A strict-correlation bound on the ground state of five electrons hopping on 10 sites of a square lattice

A finite lattice model has five spin-polarized electrons, at most one per site. The sites are A (1,0), B (2,0), C (0,1), D (1,1), E (2,1), F (3,1), G (0,2), H (1,2), J (2,2), K (3,2):

    A B
  C D E F
  G H J K

The Coulomb pair energy 36/r is rounded to w = 36, 25, 18, 16, 13, 12, 11 at squared distances r² = 1, 2, 4, 5, 8, 9, 10. A trap 7r² around D gives the rounded site energies v = A 7, B 14, C 7, D 0, E 7, F 28, G 14, H 7, J 14, K 35. With n_i counting the particles on site i, the Hamiltonian is Ĥ = T + Σ v_i n_i + W, where W is the total repulsion and T hops with amplitude −t = −15 along the bonds AB, AD, BE, CD, CG, DE, DH, EF, EJ, FK, GH, HJ, JK. E₀ is its lowest eigenvalue.

Bounds are rounded outwards (lower ones down, upper ones up). Gaps come from the printed numbers.

The pair energies are
   B  C  D  E  F  G  H  J  K
A 36 25 36 25 16 16 18 16 13
B    16 25 36 25 13 16 18 16
C       36 18 12 36 25 16 11
D          36 18 25 36 25 16
E             36 16 25 36 25
F                11 16 25 36
G                   36 18 12
H                      36 18
J                         36

Upper bounds. Without hopping, the best configuration (list of occupied sites) is ACFGJ, with repulsion 25 + 16 + 16 + 16 + 12 + 36 + 16 + 11 + 25 + 18 = 191 and site energy 70, so E₀ ≤ 261. A trial vector from diagonalizing 252 states gives E₀ ≤ 188.58, with ⟨n⟩ = A 0.55, B 0.70, C 0.62, D 0.44, E 0.25, F 0.50, G 0.63, H 0.50, J 0.46, K 0.37 (rounding makes them total 5.02). Gaps are relative to the 72.42 that hopping gains.

Lower bounds. For any potential u, Ĥ = (T + Σ (v_i + u_i) n_i) + (W − Σ u_i n_i). The first part describes free fermions, and is at least the sum of its lowest filled levels, which are rounded down here. The second is classical, and is at least its minimum over the 252 configurations.
1. Take u = 0. The filled levels sum to −35.09 − 12.37 − 8.12 + 4.79 + 9.18 = −41.61. The classical minimum is 188, at ACFGK (tied with BCFGK). So E₀ ≥ 146.39 (gap 58%).
2. Take u = −v, which leaves bare hopping. The filled levels sum to −42.68 − 25.15 − 20.61 − 6.87 + 0.00 = −95.31. The classical minimum is 191 + 70 = 261, at ACFGJ. So E₀ ≥ 165.69 (gap 32%).
3. Take the mean field of the trial occupations, Σ_{j≠i} w_ij ⟨n_j⟩, rounded and shifted: u = (12, 3, 8, 39, 42, 0, 1, 23, 16, 0). The filled levels sum to −13.42 − 1.91 + 4.84 + 18.49 + 22.89 = 30.89. The classical minimum is 203 − 85 = 118, at ACEHK. So E₀ ≥ 148.89 (gap 55%).
4. Maximize over u, which is Kohn–Sham theory with the strictly correlated functional, and round: u = (23, 20, 21, 36, 29, 6, 17, 24, 18, 0). The filled levels sum to −9.35 + 7.25 + 11.68 + 24.38 + 33.59 = 67.55. The classical minimum is 194 − 88 = 106, at ABCHK (tied with ACEHK, ACFGJ, ADFGJ and BDFGJ). So E₀ ≥ 173.55 (gap 21%).

Before u is rounded, mixtures of the free ground states and of the classical minima share one density, A 0.65, B 0.35, C 0.60, D 0.40, E 0.54, F 0.46, G 0.46, H 0.54, J 0.46, K 0.54 (uncertified). The gap of 15.03 has two sources: the trial vector lies 3.18 above step 4's sum of levels and 11.85 above its classical minimum. Eight of the vector's likeliest configurations are
configuration | repulsion W | Σu | W − Σu above its minimum | probability
BDFGJ | 203 | 97 | 0 | 0.060
ABCHK | 194 | 88 | 0 | 0.050
ABCFH | 205 | 94 | 5 | 0.037
ACEHK | 203 | 97 | 0 | 0.030
BCFGJ | 190 | 82 | 2 | 0.029
BDFGH | 221 | 103 | 12 | 0.027
ACFGJ | 191 | 85 | 0 | 0.027
ABFGJ | 194 | 84 | 4 | 0.025

Changing the hopping, with u optimized anew and each gap relative to that hopping's gain:
t | E₀ ≥, with u = 0 | E₀ ≥, best u | E₀ ≤ | gap
1 | 215.1 | 258.32 | 260.17 | 223%
2 | 212.7 | 253.57 | 257.85 | 136%
8 | 185.7 | 217.60 | 229.47 | 38%
15 | 146.3 | 173.55 | 188.58 | 21%
20 | 116.7 | 141.99 | 157.93 | 15%
80 | −259.0 | −238.84 | −220.57 | 3.8%